Three quarks of masses 1, 3 and 3 with linear forces alone

In the 3D continuum (ħ = 1), with no exchange symmetry imposed, H = p₁²/2 + p₂²/6 + p₃²/6 + Σ rᵢⱼ. Bound the lowest energy E at zero total momentum.

Final and intermediate bounds are rounded outwards (lower ones down, upper ones up), with their coefficients rounded in the safe direction. Gaps come from the printed numbers.

1. Sharing the kinetic energy. Each of these momenta is conjugate to its pair's separation, and is squared using p₁ + p₂ + p₃ = 0:
k₁₂ = 2p₁/3 − p₂/3, k₁₂² = 2p₁²/3 + p₂²/3 − 2p₃²/9
k₁₃ = 2p₁/3 − p₃/3, k₁₃² = 2p₁²/3 − 2p₂²/9 + p₃²/3
k₂₃ = p₂/2 − p₃/2, k₂₃² = −p₁²/4 + p₂²/2 + p₃²/2
The kinetic energy is at least 0.42k₁₂² + 0.42k₁₃² + 0.24k₂₃², term by term:
p₁²: (2/3)·0.42 + (2/3)·0.42 − (1/4)·0.24 = 1/2
p₂²: (1/3)·0.42 − (2/9)·0.42 + (1/2)·0.24 = 1/6
p₃²: −(2/9)·0.42 + (1/3)·0.42 + (1/2)·0.24 = 1/6

2. The pairs. H is at least the sum of three pair Hamiltonians, each its ak² plus its potential. If φu > 0 and Q = r(h − ε)(φu)/φ ≥ 0, then h ≥ ε, by Barta's inequality. The polynomial u is the series solution of Q = 0, cut off and rounded down.
As 0.42 ≥ 1/2.39, pairs 12 and 13 are each at least h/2.39, with h = −∇² + 2.39r.
ε = 4.06, φ = exp(−2.6r): Q = −ru″ − (2 − 5.2r)u′ + (5.2 − 10.82r + 2.39r²)u.
Then u = 1 + 2.6r + 2.70r² + 1.36r³ gives Q ≥ 0.02r + 0.058r² + 5.288r³ − 8.263r⁴ + 3.250r⁵ ≥ 0, as 8.263² ≤ 4·5.288·3.250.
As 0.24 ≥ 1/4.17, pair 23 is at least h/4.17, with h = −∇² + 4.17r.
ε = 5.89, φ = exp(−3.1r): Q = −ru″ − (2 − 6.2r)u′ + (6.2 − 15.5r + 4.17r²)u.
Then u = 1 + 3.1r + 3.82r² + 2.26r³ gives Q ≥ 0.02r + 0.052r² + 9.765r³ − 19.11r⁴ + 9.424r⁵ ≥ 0, as 19.11² ≤ 4·9.765·9.424.
So E ≥ 4.06/2.39 + 4.06/2.39 + 5.89/4.17 ≥ 4.809.

3. A Gaussian. Take ψ = exp(−(r₁₂² + r₁₃² + 2r₂₃²)/2), and read its coefficients as conductances, with Laplacian
L = [2, −1, −1; −1, 3, −2; −1, −2, 3].
With node 3 grounded, its inverse is [3, 1; 1, 2]/5.
The resistances Rᵢⱼ are 3 (12), 3 (13) and 2 (23), over 5. Each component of rᵢⱼ has the variance Rᵢⱼ/2, so ⟨r⟩ = 2√(R/π) and ⟨1/r⟩ = 2/√(πR), while ⟨pᵢ²⟩ = 3Lᵢᵢ/2. The kinetic energy is (3/4)(2 + 3/3 + 3/3) = 3, and Σ⟨r⟩ = 2(√3 + √3 + √2)/√(5π) ≤ 2.4618.

4. The upper bound. Stretching that state by t gives ⟨H⟩ ≤ 3/t² + 2.4618t. At t = 1.35, E ≤ 4.970.

Result: 4.809 ≤ E ≤ 4.970. The gap is 9.8% of the trial state's kinetic energy, 3/1.35² ≈ 1.65. Exact pair levels, which guided each ε, would give 4.950, and a basis of Gaussians gives 4.959 (both uncertified).

Second case. With no exchange symmetry imposed, H = p₁²/2 + p₂²/6 + p₃²/6 + Σ (rᵢⱼ − 1/(10rᵢⱼ)).

1. Sharing the kinetic energy. As in the last case.

2. The pairs.
As 0.42 ≥ 1/2.39, pairs 12 and 13 are each at least h/2.39, with h = −∇² − 0.239/r + 2.39r.
ε = 3.79, φ = exp(−2.6r): Q = −ru″ − (2 − 5.2r)u′ + (4.961 − 10.55r + 2.39r²)u.
Then u = 1 + 2.48r + 2.44r² + 1.14r³ gives Q ≥ 0.001 + 0.00928r + 0.02684r² + 3.624r³ − 6.196r⁴ + 2.724r⁵ ≥ 0, as 6.196² ≤ 4·3.624·2.724.
As 0.24 ≥ 1/4.17, pair 23 is at least h/4.17, with h = −∇² − 0.417/r + 4.17r.
ε = 5.31, φ = exp(−3.1r): Q = −ru″ − (2 − 6.2r)u′ + (5.783 − 14.92r + 4.17r²)u.
Then u = 1 + 2.89r + 3.28r² + 1.72r³ gives Q ≥ 0.003 + 0.03087r + 0.05144r² + 5.052r³ − 11.99r⁴ + 7.172r⁵ ≥ 0, as 11.99² ≤ 4·5.052·7.172.
So E ≥ 3.79/2.39 + 3.79/2.39 + 5.31/4.17 ≥ 4.444.

3. A Gaussian. Take ψ = exp(−(r₁₂² + r₁₃² + 2r₂₃²)/2), and read its coefficients as conductances, with Laplacian
L = [2, −1, −1; −1, 3, −2; −1, −2, 3].
With node 3 grounded, its inverse is [3, 1; 1, 2]/5.
The resistances Rᵢⱼ are 3 (12), 3 (13) and 2 (23), over 5. The kinetic energy is (3/4)(2 + 3/3 + 3/3) = 3, Σ⟨1/r⟩ = 2√(5/π)·(1/√3 + 1/√3 + 1/√2) ≥ 4.6975, and Σ⟨r⟩ = 2(√3 + √3 + √2)/√(5π) ≤ 2.4618.

4. The upper bound. Stretching that state by t gives ⟨H⟩ ≤ 3/t² + 2.4618t − 0.46975/t. At t = 1.3, E ≤ 4.615.

Result: 4.444 ≤ E ≤ 4.615. The gap is 9.6% of the trial state's kinetic energy, 3/1.3² ≈ 1.78. Exact pair levels would give 4.584, and a basis of Gaussians gives 4.596 (both uncertified).